Ising model on the centred rectangular lattice, with J₁, J₃, J₄, J₅, J₆ and h

The infinite centred rectangular lattice consists of the integer points (x, y) with x + y even, with metric R² = x² + 2y². Each site has a spin σ = ±1, and H = Σ J σᵢσⱼ − Σ h σᵢ, counting each pair once, with couplings labelled by symmetry class.

class | R² | example | pairs per site
1 | 3 | (0,0) to (1,1) | 2
3 | 8 | (0,0) to (0,2) | 1
4 | 11 | (0,0) to (3,1) | 2
5 | 12 | (0,0) to (2,2) | 2
6 | 16 | (0,0) to (4,0) | 1

Bound the ground-state energy per site, E₀, for (J₁, J₃, J₄, J₅, J₆, h) = (−20, −4, 6, −3, 5, 1), (−8, −3, 6, 2, 4, 4), (12, −3, −2, 3, 2, 1) and (12, 7, 7, 3, 7, 22).

With spatial averages M = ⟨σ⟩ and C = ⟨σᵢσⱼ⟩, the energy per site is E = 2J₁C₁ + J₃C₃ + 2J₄C₄ + 2J₅C₅ + J₆C₆ − hM. An inequality that holds in every state of a small cluster can be averaged over all the cluster's symmetry images. That makes it a linear constraint on these moments in any configuration, periodic or not. Below, a, b, c, … are the values on a cluster's sites, in order, and brackets give the classes of their pairs. Each step adds a constraint that the last optimum violates, and minimizes E again. The steps were picked from a wider search, with the final certificate known.

For (−20, −4, 6, −3, 5, 1), E = −M − 40C₁ − 4C₃ + 12C₄ − 6C₅ + 5C₆. Term by term, E ≥ −68 at the moments (M, C₁, C₃, C₄, C₅, C₆) = (1, 1, 1, −1, 1, −1).
On the pair a (0,0), b (4,0) [in class 6], L₁ = ⟨(1−a)(1−b)⟩ = 1 − 2M + C₆ ≥ 0. It was −2 at the last optimum; now linear programming gives E ≥ −67 at (0, 1, 1, −1, 1, −1).
On the triangle a (1,−1), b (0,0), c (3,1) [ab in class 1; bc in 4; ac in 5], ⟨(b+c−a)²⟩ = 3 − 2C₁ + 2C₄ − 2C₅ ≥ 1, as the sum is odd, so L₂ = 1 − C₁ + C₄ − C₅ ≥ 0. It was −2; now E ≥ −55 at (0, 1, 1, −1, −1, −1).
On (0,0), (1,1), (2,2) [ab, bc in 1; ac in 5], (a−b+c)² ≥ 1 gives L₃ = 1 − 2C₁ + C₅ ≥ 0. It was −2; now E ≥ −43 at (0, 1, 1, 1, 1, −1).
On (0,0), (4,0), (1,1) [ac in 1; bc in 4; ab in 6], (a+b−c)² ≥ 1 gives L₄ = 1 − C₁ − C₄ + C₆ ≥ 0. It was −2; now E ≥ −35 at (0, 1/2, 1, −1/2, 0, −1).
The certificate is E + 35 = (1/2)L₁ + 16L₂ + 10L₃ + 4L₄ + 4(1 − C₃) + (1/2)(1 + C₆), in which no term is negative. From above, a search of periodic cells suggests σ = −1 only where x ≡ 0, 1, 2, 3 mod 8 (8-site cell). Per cell 4 of 16, 0 of 8, 12 of 16, 8 of 16 and 8 of 8 pairs are antiparallel, which matches the optimum, so E₀ = −35.
Relative to the ordering energy (a uniformly random configuration’s energy minus this one’s), 35, the gap went 94%, 91%, 57%, 23%, 0, and dropping one constraint reopens it to 2.9% (L₁), 91% (L₂), 57% (L₃) or 23% (L₄). For general couplings the multipliers are h/2 on L₁, (J₄ − J₁ − 2J₅)/2 on L₂, (J₄ + 2J₅ − J₁)/2 on L₃, (−J₁ − 3J₄ − 2J₅)/2 on L₄, −J₃ on (1 − C₃) and (J₁ + 3J₄ + 2J₅ + 2J₆ − h)/2 on (1 + C₆). Varying h alone, the proof holds for 0 ≤ h ≤ 2. Above 2 the structure is beaten by σ = +1 everywhere, with moments (1, 1, 1, 1, 1, 1).

For (−8, −3, 6, 2, 4, 4), E = −4M − 16C₁ − 3C₃ + 12C₄ + 4C₅ + 4C₆. With L₁ to L₄, E ≥ −77/3 at (0, 1/3, 1, −1, −1/3, −1).
On (−2,0), (2,0), (0,2) [ac, bc in 5; ab in 6], (a+b+c)² ≥ 1 gives L₅ = 1 + 2C₅ + C₆ ≥ 0. It was −2/3; now E ≥ −73/3 at (1/3, 1/3, 1, −1, −1/3, −1/3).
On (0,0), (3,1) [in class 4], L₆ = ⟨(1−a)(1−b)⟩ = 1 − 2M + C₄ ≥ 0. It was −2/3; now E ≥ −23 at (0, 1/3, 1, −1, −1/3, −1/3).
The certificate is E + 23 = 8L₂ + 4L₃ + 4L₅ + 2L₆ + 3(1 − C₃) + 2(1 + C₄). Take σ = −1 only where x ≡ 0, 1, 2 mod 6 (6-site cell). Per cell 4 of 12, 0 of 6, 12 of 12, 8 of 12 and 4 of 6 pairs are antiparallel, which matches the optimum, so E₀ = −23.
Relative to the ordering energy, 23, the gap went 12%, 5.8%, 0, and dropping one constraint reopens it to 35% (L₂), 35% (L₃), 12% (L₅) or 5.8% (L₆). For general couplings the multipliers are (4J₆ − 2J₁ − 4J₅)/3 on L₂, (2J₅ − 2J₁ − 2J₆)/3 on L₃, J₆ on L₅, h/2 on L₆, −J₃ on (1 − C₃) and (4J₁ + 12J₄ + 8J₅ − 8J₆ − 3h)/6 on (1 + C₄). Varying J₄ alone, the proof holds for J₄ ≥ 5. Below 5 the structure is beaten by σ = −1 only where x ≡ 0, 1, 2 mod 7 (7-site cell), with moments (1/7, 3/7, 1, −5/7, −1/7, −5/7).

For (12, −3, −2, 3, 2, 1), E = −M + 24C₁ − 3C₃ − 4C₄ + 6C₅ + 2C₆. With L₁ to L₆, E ≥ −36 at (1, −1, 1, 1, −1, 1).
On the sites of L₃, (a+b+c)² ≥ 1 gives L₇ = 1 + 2C₁ + C₅ ≥ 0. It was −2; now E ≥ −27 at (0, −1, 1, 1, 1, −1).
On the sites of L₂, (a+b−c)² ≥ 1 gives L₈ = 1 + C₁ − C₄ − C₅ ≥ 0. It was −2; now E ≥ −19 at (0, −1, 1, −1, 1, −1).
The certificate is E + 19 = (1/2)L₁ + 10L₇ + 4L₈ + 3(1 − C₃) + (3/2)(1 + C₆). Take σ = −1 only where x ≡ 0, 1, 3, 6 mod 8 (8-site cell). Per cell 12 of 16, 0 of 8, 4 of 16, 8 of 16 and 8 of 8 pairs are antiparallel, and the moments are (0, −1/2, 1, 1/2, 0, −1), so E₀ = −19.
Relative to the ordering energy, 19, the gap went 89%, 42%, 0, and dropping one constraint reopens it to 3.9% (L₁), 89% (L₇) or 42% (L₈). The simpler choice of σ = −1 only where x ≡ 0, 2 mod 5 (5-site cell) has moments (1/5, −3/5, 1, 1/5, 1/5, −3/5), so the certificate's nonzero term is 1 + C₆ = 2/5, and it lies (3/2)·(2/5) = 3/5 above the lower bound.

For (12, 7, 7, 3, 7, 22), E = −22M + 24C₁ + 7C₃ + 14C₄ + 6C₅ + 7C₆. With L₁ to L₈, E ≥ −46 at (0, −1, −1, −1, 1, −1).
On (0,0), (1,1), (0,2) [ab, bc in 1; ac in 3], (a+b+c)² ≥ 1 gives L₉ = 1 + 2C₁ + C₃ ≥ 0. It was −2; now E ≥ −33 at (0, −1/2, 0, −1, 0, −1).
On a (1,−1), b (0,0), c (4,0), d (1,1) [ab, bd in 1; ad in 3; ac, cd in 4; bc in 6], ⟨(a+b+c+d−1)²⟩ = 5 − 8M + 4C₁ + 2C₃ + 4C₄ + 2C₆ ≥ 1, so L₁₀ = 2 − 4M + 2C₁ + C₃ + 2C₄ + C₆ ≥ 0. It was −2; now E ≥ −22 at (−1/2, −1/2, 0, −1, 0, −1).
On (−2,0), (0,0), (2,0) [ab, bc in a further class 2, with R² = 4; ac in 6], (a−b+c)² ≥ 1 gives 1 + C₆ − 2C₂ ≥ 0. On a (1,−1), b (0,0), c (2,0), d (−1,1), e (3,1) [ab, ac, bd, ce in 1; bc in 2; be, cd in 4; ad, ae in 5; de in 6], ⟨(a+b+c+d+e)²⟩ = 5 + 8C₁ + 4C₄ + 4C₅ + 2C₆ + 2C₂ ≥ 1, so 2 + 4C₁ + 2C₄ + 2C₅ + C₆ + C₂ ≥ 0. Adding these two with weights 1 and 2 cancels C₂ and leaves L₁₁ = 5 + 8C₁ + 4C₄ + 4C₅ + 3C₆ ≥ 0. It was −6; now E ≥ −20 at (0, 0, −1, −1, −1, 1).
On a (1,−1), b (0,0), c (4,0), d (−1,1), e (1,1), f (3,1), g (0,2), k (4,2), l (1,3), add these lines, whose means follow the arrows:
  −2(a + b + c + e + f + g + k + l) → −16M
  4(ab + gl) + 2(be + cf + eg + fk) → 16C₁
  2(ae + ck + el) → 6C₃
  2(ac + bf + ce + ek + fg + kl) → 12C₄
  2(af + fl) → 4C₅
  2(bc + gk) + df → 5C₆
  ef − de → 0, in class 2
Over 2⁹ states the least sum is −13, so L₁₂ = 13 − 16M + 16C₁ + 6C₃ + 12C₄ + 4C₅ + 5C₆ ≥ 0. It was −4; now E ≥ −55/3 at (1/6, −1/3, −1/3, 0, −1/3, −1/3).
On a (−2,0), b (2,0), c (1,1), d (0,2) [bc, cd in 1; ac in 4; ad, bd in 5; ab in 6], ⟨(a+b+c+d−1)²⟩ = 5 − 8M + 4C₁ + 2C₄ + 4C₅ + 2C₆ ≥ 1, so L₁₃ = 2 − 4M + 2C₁ + C₄ + 2C₅ + C₆ ≥ 0. It was −1/3; now E ≥ −128/7 at (1/7, −3/7, −1/7, −1/7, −1/7, −1/7).
The certificate is E + 128/7 = (18/7)L₇ + (11/14)L₉ + (51/14)L₁₀ + (5/14)L₁₁ + (3/7)L₁₂ + (1/7)L₁₃. Take σ = −1 only where x + 2y ≡ 0, 2, 4 mod 7 (7-site cell). Per cell 10 of 14, 4 of 7, 8 of 14, 8 of 14 and 4 of 7 pairs are antiparallel, which matches the optimum, so E₀ = −128/7.
Relative to the ordering energy, 128/7, the gap went 152%, 80%, 20%, 9.4%, 0.26%, 0, and dropping one constraint reopens it to 9.4% (L₇), 3.9% (L₉), 6.9% (L₁₀), 5.7% (L₁₁), 9.4% (L₁₂) or 0.26% (L₁₃). As C₄ = −1/7 + (2/7)L₇ − (6/7)L₉ − (3/7)L₁₀ − (1/14)L₁₁ + (3/14)L₁₂ − (3/7)L₁₃, any configuration within ε of E₀ has −1/7 − 3ε ≤ C₄ ≤ −1/7 + (1/2)ε.

The searches whose results were kept took 1 s.